Effective mass along ∇x from the ground state's density, in a hexagonal lattice with space group P6cc

In the infinite continuum, H = −∇² + (∇²√ρ)/√ρ has ground state √ρ, where

ρ = 1 + 0.3 C₁ − 0.08 C₂
C₁ = [cos x + cos y + cos(x − y)] sin 2z
C₂ = [cos(3x − 2y) − cos(3x − y) − cos(2x − 3y) + cos(2x + y) + cos(x − 3y) − cos(x + 2y)] cos z

The coordinates are the phases of the reciprocal basis vectors, in which ∇² = ∂x² + ∂x∂y + ∂y² + 0.5∂z². For small k along ∇x the lowest band is φ|k|². Bound φ = m/m*, which is also a mean-field condensate's superfluid fraction at this density.

Bounds and percentage ranges are rounded outwards (lower limits down, upper ones up). Percentages come from the printed numbers.

For periodic u, the state √ρ exp(iκ(x + u)) has energy κ²J, where J = ⟨ρ|∇(x + u)|²⟩ is a mean over the cell. The best u is exact to order κ², so φ = min J. Subdividing the cell proves 0.09 ≤ ρ ≤ 1.91, so φ ≥ 0.09. By Cauchy–Schwarz, any conserved current also gives a lower bound. A uniform one gives φ ≥ 1/⟨1/ρ⟩ ≥ 0.89. At fixed x, ρ averages to 1, so no u(x) improves on φ ≤ 1.

Any u has a residual r = ∇·ρ∇(x + u), and correcting it would lower J by exactly ⟨r (−∇·ρ∇)⁻¹ r⟩. Replacing ρ there by its extremes puts the minimum between J − R/0.09 and J − R/1.91, where R = ⟨r (−∇²)⁻¹ r⟩. These 22 waves are needed, with −∇²f = tf:

wave | t | mean square
f₁ = sin x sin 2z | 3 | 1/4
f₂ = sin y sin 2z + sin(x − y) sin 2z | 3 | 1/2
f₃ = sin(3x − y) cos z − sin(2x + y) cos z | 7.5 | 1/2
f₄ = sin(3x − 2y) cos z − sin(x + 2y) cos z | 7.5 | 1/2
f₅ = sin(2x − 3y) cos z + sin(x − 3y) cos z | 7.5 | 1/2
f₆ = sin y + sin(x − y) | 1 | 1
f₇ = sin(2x − y) + sin(x + y) | 3 | 1
f₈ = sin(2x − y) sin z − sin(x + y) sin z | 3.5 | 1/2
f₉ = sin 2x | 4 | 1/2
f₁₀ = sin(2x − y) sin 3z − sin(x + y) sin 3z | 7.5 | 1/2
f₁₁ = sin(2x − 3y) sin z + sin(x − 3y) sin z | 7.5 | 1/2
f₁₂ = sin 2y sin 3z − sin(2x − 2y) sin 3z | 8.5 | 1/2
f₁₃ = sin y cos 4z + sin(x − y) cos 4z | 9 | 1/2
f₁₄ = sin 3y sin z − sin(3x − 3y) sin z | 9.5 | 1/2
f₁₅ = sin(2x − y) cos 4z + sin(x + y) cos 4z | 11 | 1/2
f₁₆ = sin(2x − 3y) sin 3z + sin(x − 3y) sin 3z | 11.5 | 1/2
f₁₇ = sin 2x cos 4z | 12 | 1/4
f₁₈ = sin(4x − 2y) sin z − sin(2x + 2y) sin z | 12.5 | 1/2
f₁₉ = sin(4x − y) sin z − sin(3x + y) sin z | 13.5 | 1/2
f₂₀ = sin 3y sin 3z − sin(3x − 3y) sin 3z | 13.5 | 1/2
f₂₁ = sin(4x − 2y) sin 3z − sin(2x + 2y) sin 3z | 16.5 | 1/2
f₂₂ = sin(4x − y) sin 3z − sin(3x + y) sin 3z | 17.5 | 1/2

∇x·∇C₁ = −f₁ − 0.5 f₂ and ∇x·∇C₂ = 2.5 f₃ − 2 f₄ + 0.5 f₅. So u = 0 has r = −0.3 f₁ − 0.15 f₂ − 0.2 f₃ + 0.16 f₄ − 0.04 f₅ and R = 0.3²×(1/4)/3 + 0.15²×(1/2)/3 + 0.2²×(1/2)/7.5 + 0.16²×(1/2)/7.5 + 0.04²×(1/2)/7.5 ≈ 0.01573, giving 0.825 ≤ φ ≤ 0.992, which gains nothing from below. Next vary u in f₁.

−∇·(C₁∇f₁) = (1/8) f₆ + (3/8) f₇ + (1/2) f₉ − (9/8) f₁₃ − (11/8) f₁₅ − (3/2) f₁₇
−∇·(C₂∇f₁) = −(1/8) f₈ + (3/8) f₁₀ + (3/8) f₁₁ + (1/2) f₁₂ + (5/8) f₁₄ + (7/8) f₁₆ + f₁₈ − (9/8) f₁₉ + (9/8) f₂₀ + (3/2) f₂₁ − (13/8) f₂₂

With coefficient c₁, J = 1 + 0.15 c₁ + 0.75 c₁². Near its minimum, u = −0.1 f₁ has J ≈ 0.9925 and
r = −0.15 f₂ − 0.2 f₃ + 0.16 f₄ − 0.04 f₅ + 0.00375 f₆ + 0.01125 f₇ + 0.001 f₈ + 0.015 f₉ − 0.003 f₁₀ − 0.003 f₁₁ − 0.004 f₁₂ − 0.03375 f₁₃ − 0.005 f₁₄ − 0.04125 f₁₅ − 0.007 f₁₆ − 0.045 f₁₇ − 0.008 f₁₈ + 0.009 f₁₉ − 0.009 f₂₀ − 0.012 f₂₁ + 0.013 f₂₂.
Then R ≈ 0.00852 (its largest parts being 44% from f₂, 31% from f₃ and 20% from f₄), so 0.897 ≤ φ ≤ 0.989. The best u has the symmetry of ∇x·∇ρ, and all such waves up to a cutoff give:

symmetrized waves in u | J ≤ | φ ≥ | φ ≤ | width/(1 − φ) | time
38 with t ≤ 7.5 | 0.9841 | 0.9788 | 0.9839 | 31% | 2 ms
88 with t ≤ 13.5 | 0.9837 | 0.9822 | 0.9837 | 9.1% | 2 ms
194 with t ≤ 23.5 | 0.98359 | 0.98314 | 0.98357 | 2.6% | 5 ms
270 with t ≤ 29 | 0.98356 | 0.98344 | 0.98355 | 0.67% | 9 ms

So 1.01672 ≤ m*/m ≤ 1.01684. The table's percentages take 1 − φ as 0.01645. Second order in ρ − 1 gives 1 − 0.01573, which is provably too high, by 4.3% to 5.1% of 1 − φ. Along ∇z, φ lies in [0.9502, 0.9503], so that direction is heavier.

Changing the modulation gives:

ρ | second order | certified φ
1 + 0.15 C₁ − 0.04 C₂ | 0.9961 | [0.9960, 0.9961]
1 − 0.08 C₂ | 0.9955 | [0.9954, 0.9955]
1 + 0.3 C₁ | 0.9888 | [0.9881, 0.9883]